Bazley's projection for a perturbed oscillator in three dimensions

(a) A particle in three dimensions has H = −∇² + V with V = V₀ + P, V₀ = r²/4 and P = 4/(r² + 2) (ħ²/2m = 1). E₀ is its lowest energy with angular momentum ℓ = 1. Bound E₀ from below using only matrix elements of 1/P.
(b) As in (a), with V₀ = 4r².

Bounds are rounded outwards (lower ones down, upper ones up). Gaps and percentages come from the rounded numbers as printed.

(a) Writing ψ = rYf(r), with Y a spherical harmonic, makes f a radial function in 5 dimensions, with ∇²f = f″ + 4f′/r and weight r⁴.

With V₀ alone the levels are eₙ = (1/2)(4n + 5), so E₀ ≥ 5/2. As P > 0, Cauchy–Schwarz gives P ≥ Σ|φᵢ⟩(M⁻¹)ᵢⱼ⟨φⱼ| over the first few eigenfunctions, with Mᵢⱼ = (φᵢ, φⱼ/P). This leaves all other levels unmoved. Here 1/P = r²/4 + 1/2. In units of ‖φ₀‖², integrals are averages over e^(−r²/2), with ⟨rⁿ⁺²⟩/⟨rⁿ⟩ = n + 5.

Start with φ₀ = e^(−r²/4):
  M₀₀ = ⟨1/2 + r²/4⟩ = 1/2 + 5/4 = 7/4
The lowest level moves to 5/2 + 4/7 = 43/14, which is under e₁ = 9/2 and so bounds E₀.

Add φ₁ = (1 − r²/5)e^(−r²/4), of energy 9/2 and squared norm 2/5:
  M₀₁ = ⟨1/2 + 3r²/20 − r⁴/20⟩ = 1/2 + 3/4 − 7/4 = −1/2
  M₁₁ = ⟨1/2 + r²/20 − 2r⁴/25 + r⁶/100⟩ = 1/2 + 1/4 − 14/5 + 63/20 = 11/10
On this span the operator is diag(e) + M⁻¹diag(‖φ‖²) = [[423/134, 8/67], [20/67, 659/134]]. Its characteristic equation 268E² − 2164E + 4151 = 0 has no root below 3.136, which is under e₂ = 13/2 and so bounds E₀.

Add φ₂ = (1 − 2r²/5 + r⁴/35)e^(−r²/4), of energy 13/2 and squared norm 8/35:
  M₀₂ = ⟨1/2 + r²/20 − 3r⁴/35 + r⁶/140⟩ = 1/2 + 1/4 − 3 + 9/4 = 0
  M₁₂ = ⟨1/2 − r²/20 − 67r⁴/700 + 17r⁶/700 − r⁸/700⟩ = 1/2 − 1/4 − 67/20 + 153/20 − 99/20 = −2/5
  M₂₂ = ⟨1/2 − 3r²/20 − 16r⁴/175 + 3r⁶/70 − 13r⁸/2450 + r¹⁰/4900⟩ = 1/2 − 3/4 − 16/5 + 27/2 − 1287/70 + 1287/140 = 6/7
On this span the operator is diag(e) + M⁻¹diag(‖φ‖²) = [[5141/1618, 120/809, 32/809], [300/809, 8121/1618, 112/809], [140/809, 196/809, 11053/1618]]. Its characteristic equation 6472E³ − 97260E² + 464982E − 701785 = 0 has no root below 3.147, which is under e₃ = 17/2 and so bounds E₀.

Upper bound. Take f = (2 + r²)φ with φ = e^(−r²/3), where the prefactor cancels the denominator of P. Averaging over the normalized φ², ⟨rⁿ⁺²⟩/⟨rⁿ⟩ = 3(n + 5)/4, so ⟨r²⟩ = 15/4, ⟨r⁴⟩ = 315/16 and ⟨r⁶⟩ = 8505/64. Then
  norm = ⟨r⁴ + 4r² + 4⟩ = 315/16 + 15 + 4 = 619/16
  kinetic = ⟨4r⁶/9 − 8r⁴/9 + 4r²/9⟩ = 945/16 − 35/2 + 5/3 = 2075/48
  potential = ⟨r⁶/4 + r⁴ + 5r² + 8⟩ = 8505/256 + 315/16 + 75/4 + 8 = 20393/256
and E₀ ≤ (2075/48 + 20393/256)/(619/16) = 94379/29712 < 3.1765.

So 3.1470 ≤ E₀ ≤ 3.1765, a gap of 4.5% of the shift that P causes (0.651). Numerically (uncertified) E₀ ≈ 3.15076. On the same scale the lower bounds 2.5000, 3.0714, 3.1360 and 3.1470 miss it by 100%, 12%, 2.3% and 0.58%, and the upper by 4.0%.

(b) With V₀ alone the levels are eₙ = 2(4n + 5), so E₀ ≥ 10. Here 1/P = r²/4 + 1/2. In units of ‖φ₀‖², integrals are averages over e^(−2r²), with ⟨rⁿ⁺²⟩/⟨rⁿ⟩ = (n + 5)/4.

Start with φ₀ = e^(−r²):
  M₀₀ = ⟨1/2 + r²/4⟩ = 1/2 + 5/16 = 13/16
The lowest level moves to 10 + 16/13 = 146/13, which is under e₁ = 18 and so bounds E₀.

Add φ₁ = (1 − 4r²/5)e^(−r²), of energy 18 and squared norm 2/5:
  M₀₁ = ⟨1/2 − 3r²/20 − r⁴/5⟩ = 1/2 − 3/16 − 7/16 = −1/8
  M₁₁ = ⟨1/2 − 11r²/20 − 2r⁴/25 + 4r⁶/25⟩ = 1/2 − 11/16 − 7/40 + 63/80 = 17/40
On this span the operator is diag(e) + M⁻¹diag(‖φ‖²) = [[2382/211, 32/211], [80/211, 4006/211]]. Its characteristic equation 211E² − 6388E + 45212 = 0 has no root below 11.2816, which is under e₂ = 26 and so bounds E₀.

Upper bound. Take f = (2 + r²)φ with φ = e^(−5r²/4), where the prefactor cancels the denominator of P. Averaging over the normalized φ², ⟨rⁿ⁺²⟩/⟨rⁿ⟩ = (n + 5)/5, so ⟨r²⟩ = 1, ⟨r⁴⟩ = 7/5 and ⟨r⁶⟩ = 63/25. Then
  norm = ⟨r⁴ + 4r² + 4⟩ = 7/5 + 4 + 4 = 47/5
  kinetic = ⟨25r⁶/4 + 15r⁴ + 9r²⟩ = 63/4 + 21 + 9 = 183/4
  potential = ⟨4r⁶ + 16r⁴ + 20r² + 8⟩ = 252/25 + 112/5 + 20 + 8 = 1512/25
and E₀ ≤ (183/4 + 1512/25)/(47/5) = 10623/940 < 11.3011.

So 11.2816 ≤ E₀ ≤ 11.3011, a gap of 1.5% of the shift that P causes (1.29). Numerically (uncertified) E₀ ≈ 11.28585. On the same scale the lower bounds 10.0000, 11.2307 and 11.2816 miss it by 100%, 4.3% and 0.33%, and the upper by 1.2%.